Where are the electrons of Kr²³⁺?

Kr²³⁺ (aluminium-like krypton) has 13 electrons and a fixed nucleus, with H = Σᵢ(−½∇ᵢ² − 36/rᵢ) + W (continuum, nonrelativistic, atomic units), where W sums 1/rᵢⱼ over 78 pairs. Let n count the electrons within R of the nucleus. Bound ⟨n⟩ in an exact ground state, of energy E, for R = 0.06, 0.19 and 0.52 bohr.

Bounds are rounded outwards (lower ones down, upper ones up). The gap and percentages come from the printed numbers.

The Hartree–Fock determinant [Ne] 3s² 3p ²P° gives E ≤ −2415.1. So for any number t, a lower bound L on H + tn gives, in the ground state, t⟨n⟩ ≥ L − E ≥ L + 2415.1. Smearing the 13 electrons to Gaussians of width s lowers their repulsion, and their difference from a screening charge (charges q shaped like exp(−r²/a²)) has a positive Coulomb energy. Dropping that square gives Onsager's inequality W ≥ Σᵢu(rᵢ) − D, with u(r) = maxₛ[Σq erf(r/√(a² + s²))/r − 1/(√(2π)s)] and D = ΣΣqq′/√(π(a² + a′²)). That leaves independent electrons, whose lowest levels we add up. At t = 0, (q, a) = (1.8, 0.043), (6.6, 0.13), (4.6, 0.37) gives D ≤ 396.89 (the unrounded sum of self-energies near 30.1, 134, 22.8 and cross terms near 97.9, 25.1, 87.4). At a few radii, with one term for each Gaussian and the smeared electron's self-energy last, adding the terms as rounded:

r | best s | u(r) | screened charge 36 − ru
0.02 | 0.030 | 37 + 55 + 14 − 13 = 93 | 34.1
0.05 | 0.037 | 28.3 + 52.7 + 13.9 − 10.8 = 84.1 | 31.8
0.1 | 0.055 | 17.2 + 45.1 + 13.6 − 7.3 = 68.6 | 29.1
0.2 | 0.093 | 8.9 + 30.5 + 12.5 − 4.3 = 47.6 | 26.5
0.5 | 0.24 | 3.59 + 13.07 + 8.20 − 1.66 = 23.20 | 24.4
1 | 0.50 | 1.79 + 6.56 + 4.49 − 0.80 = 12.04 | 24.0

Lower bounds on the filled levels of −½∇² − 36/r + u are 1s² −561.60, 2s² −107.61, 2p⁶ −102.27, 3s² −40.84, 3p −38.97, so E ≥ −2072.69 − 396.89 ≥ −2469.6. That gap, 54.5 or 2.3% of the upper bound's size, gets divided by t, so t can't be small, while a large t distorts the atom.

The term tn is a barrier of radius R for t > 0, which bounds the count from below, and a well for t < 0, which bounds it from above. The screening is refitted each time. The table has the best t tried from a round series, and, if that gives information, a smaller and a larger one.

R | t | L | count
0.06 | 150 | −2182.8 | ≥ 1.5
0.06 | 300 | −1928.6 | ≥ 1.6
0.06 | 700 | −1494.8 | ≥ 1.3
0.06 | −100 | −2680.2 | ≤ 2.7
0.06 | −200 | −2909.2 | ≤ 2.5
0.06 | −500 | −3778.4 | ≤ 2.8
0.19 | 20 | −2319.0 | ≥ 4.8
0.19 | 50 | −2117.1 | ≥ 5.9
0.19 | 100 | −1867.9 | ≥ 5.4
0.19 | −30 | −2713.3 | ≤ 10.0
0.19 | −70 | −3062.2 | ≤ 9.3
0.19 | −150 | −3889.7 | ≤ 9.9
0.52 | 30 | −2129.4 | ≥ 9.5
0.52 | 70 | −1719.6 | ≥ 9.9
0.52 | 150 | −1308.2 | ≥ 7.3
0.52 | −700 | −11536.3 | ≤ 13.1 (no information)

For the barrier of height 50 and radius 0.19, (q, a) = (1.9, 0.046), (5.8, 0.16), (5.2, 0.38) gives D ≤ 329.94 and, per electron, the lower bounds 1s² −523.71, 2s² −87.02, 2p⁶ −76.21, 3s² −36.87, 3d −34.70, so H + tn ≥ −1787.16 − 329.94 ≥ −2117.1. Hence ⟨n⟩ ≥ (−2117.1 + 2415.1)/50 ≥ 5.9.

For the well of depth 70 and radius 0.19, (q, a) = (1.7, 0.041), (7.5, 0.12), (3.7, 0.32) gives D ≤ 459.27 and, per electron, the lower bounds 1s² −622.14, 2p⁶ −153.47, 2s² −151.08, 3d³ −45.22, so H + tn ≥ −2602.92 − 459.27 ≥ −3062.2. Hence ⟨n⟩ ≤ (−3062.2 + 2415.1)/(−70) ≤ 9.3.

Taking the best rows, and that the count lies between 0 and 13:

R | subshells with ⟨r⟩ < R | determinant's count | certified count | enclosed charge 36 − ⟨n⟩
0.06 | 1s | 2.0 | 1.6 to 2.5 | 33.5 to 34.4
0.19 | 1s 2s 2p | 7.7 | 5.9 to 9.3 | 26.7 to 30.1
0.52 | 1s 2s 2p 3s 3p | 12.0 | 9.9 to 13.0 | 23.0 to 26.1

The intervals span 45%, 44% and 26% of the determinant's counts. On average at most 3.1 electrons lie beyond 0.52 bohr.